Model of an ion on its first red and second blue sidebands: which of two sectors lies lower

A doublet (σz = ±1, σ₊ = σ₋† = |↑⟩⟨↓|) couples to an untruncated oscillator a. In units of a's quantum,
H = a†a + 1.5σz + (aσ₊ + a†σ₋) + 0.25(a†²σ₊ + a²σ₋).
E₁ is the lowest energy among the states that H connects to |0,↓⟩ (no quanta), and E₂ the same for |0,↑⟩. Enclose E₂ − E₁.

Bounds are rounded outwards (lower ones down, upper ones up), and pivots are rounded down. Gaps come from the printed numbers.

First sector. aσ₊ annihilates |0,↓⟩, and a†²σ₊ and a†σ₋ alternately generate |0,↓⟩, |2,↑⟩, |3,↓⟩, |5,↑⟩, |6,↓⟩, …. In this chain d(n) = ⟨n|H|n⟩ and β(n) = ⟨n−1|H|n⟩², counting sites from 0.
|3j,↓⟩: d(2j) = 3j − 1.5, β(2j) = 3j.
|3j+2,↑⟩: d(2j+1) = (3j+2) + 1.5 = 3j + 3.5, β(2j+1) = 0.0625(3j+2)(3j+1).
Thus d = −1.5, 3.5, 1.5, 6.5, 4.5, 9.5, 7.5, 12.5, … and β = 0, 0.125, 3, 1.25, 6, 3.5, 9, 6.875, ….

Second sector. a²σ₋ annihilates |0,↑⟩, and a†σ₋ and a†²σ₊ alternately generate |0,↑⟩, |1,↓⟩, |3,↑⟩, |4,↓⟩, |6,↑⟩, ….
|3j,↑⟩: d(2j) = 3j + 1.5, β(2j) = 0.0625(3j)(3j−1).
|3j+1,↓⟩: d(2j+1) = (3j+1) − 1.5 = 3j − 0.5, β(2j+1) = 3j+1.
Thus d = 1.5, −0.5, 4.5, 2.5, 7.5, 5.5, 10.5, 8.5, … and β = 0, 1, 0.375, 4, 1.875, 7, 4.5, 10, ….

In the first sector, ψ = (20, −2, 1) has Σψ² = 405 and Σdψ² = −600 + 14 + 1.5 = −584.5, and the links subtract 2(40√0.125 + 2√3) ≥ 35.21, so ⟨H⟩ ≤ (−584.5 − 35.21)/405 ≤ −1.53. For any weight q > 0, a link can lower the energy by at most qψ(n)² + (β/q)ψ(n−1)², by a completed square. So H ≥ diag R, with R(n) = d(n) − q(n) − β(n+1)/q(n+1) and q(0) = 0. In the second sector, q(2j) = 0.625(3j) and q(2j+1) = 0.625(3j+1) give
R(2j) = 3j + 1.5 − 0.625(3j) − 1.6 = 1.125j − 0.1,
R(2j+1) = 3j − 0.5 − 0.625(3j+1) − 0.1(3j+2) = 0.825j − 1.325.
Beyond site 3, R(n) ≥ R(5) = 0.325 ≥ x = −0.993, so there the pivots of H − x, eliminated inwards by p(n) = d(n) − x − β(n+1)/p(n+1), are at least q(n). From q(4) = 3.75, rounding down:
p(3): 3.493 − 1.875/3.75 → 2.993
p(2): 5.493 − 4/2.993 → 4.156
p(1): 0.493 − 0.375/4.156 → 0.402
p(0): 2.493 − 1/0.402 → 0.005
All are positive, so E₂ ≥ −0.993 > −1.53 ≥ E₁.

Conversely, for E₂, ψ = (8, −20, 3, −2) has Σψ² = 477 and Σdψ² = 96 − 200 + 40.5 + 10 = −53.5, and the links subtract 2(160√1 + 60√0.375 + 6√4) ≥ 417.48, so ⟨H⟩ ≤ (−53.5 − 417.48)/477 ≤ −0.987. For E₁, q(2j) = 0.625(3j) and q(2j+1) = 0.625(3j+2) give
R(2j) = 3j − 1.5 − 0.625(3j) − 0.1(3j+1) = 0.825j − 1.6,
R(2j+1) = 3j + 3.5 − 0.625(3j+2) − 1.6 = 1.125j + 0.65.
Beyond site 3, R(n) ≥ R(4) = 0.05 ≥ x = −1.533, and from q(4) = 3.75:
p(3): 8.033 − 6/3.75 → 6.433
p(2): 3.033 − 1.25/6.433 → 2.838
p(1): 5.033 − 3/2.838 → 3.975
p(0): 0.033 − 0.125/3.975 → 0.001
Hence 0.537 ≤ E₂ − E₁ ≤ −0.987 + 1.533 = 0.546.

With more digits, and the two gaps' sum relative to the splitting of about 0.542:
last site kept | E₁ | E₂ | both gaps/splitting | decided | time
1 | [−1.537, −1.524] | [−1.09, −0.91] | 0.36 | yes | 7 ms
2 | [−1.5322, −1.5309] | [−0.997, −0.972] | 0.049 | yes | 6 ms
3 | [−1.53146, −1.53134] | [−0.9917, −0.9882] | 0.0067 | yes | 6 ms
4 | [−1.5314155, −1.5314057] | [−0.98993, −0.98958] | 6.6e-4 | yes | 7 ms
5 | [−1.53141054, −1.53140979] | [−0.989828, −0.989792] | 6.8e-5 | yes | 8 ms
So 0.541581 ≤ E₂ − E₁ ≤ 0.541619 from the last row, against 1 without the coupling. The last row's upper states have ⟨a†a⟩ ≈ 0.0247 and ⟨σz⟩ ≈ −0.984, against ⟨a†a⟩ ≈ 0.921 and ⟨σz⟩ ≈ −0.694 (uncertified).

With the couplings scaled by λ:
λ | E₂ − E₁
0.25 | [0.966, 0.967]
0.5 | [0.870, 0.871]
0.75 | [0.724, 0.725]
1 | [0.541, 0.542]
1.25 | [0.332, 0.333]
1.5 | [0.107, 0.108]
2 | [−0.0731, −0.0730]
Both levels are continuous in λ, so they cross between λ = 1.5 and 2.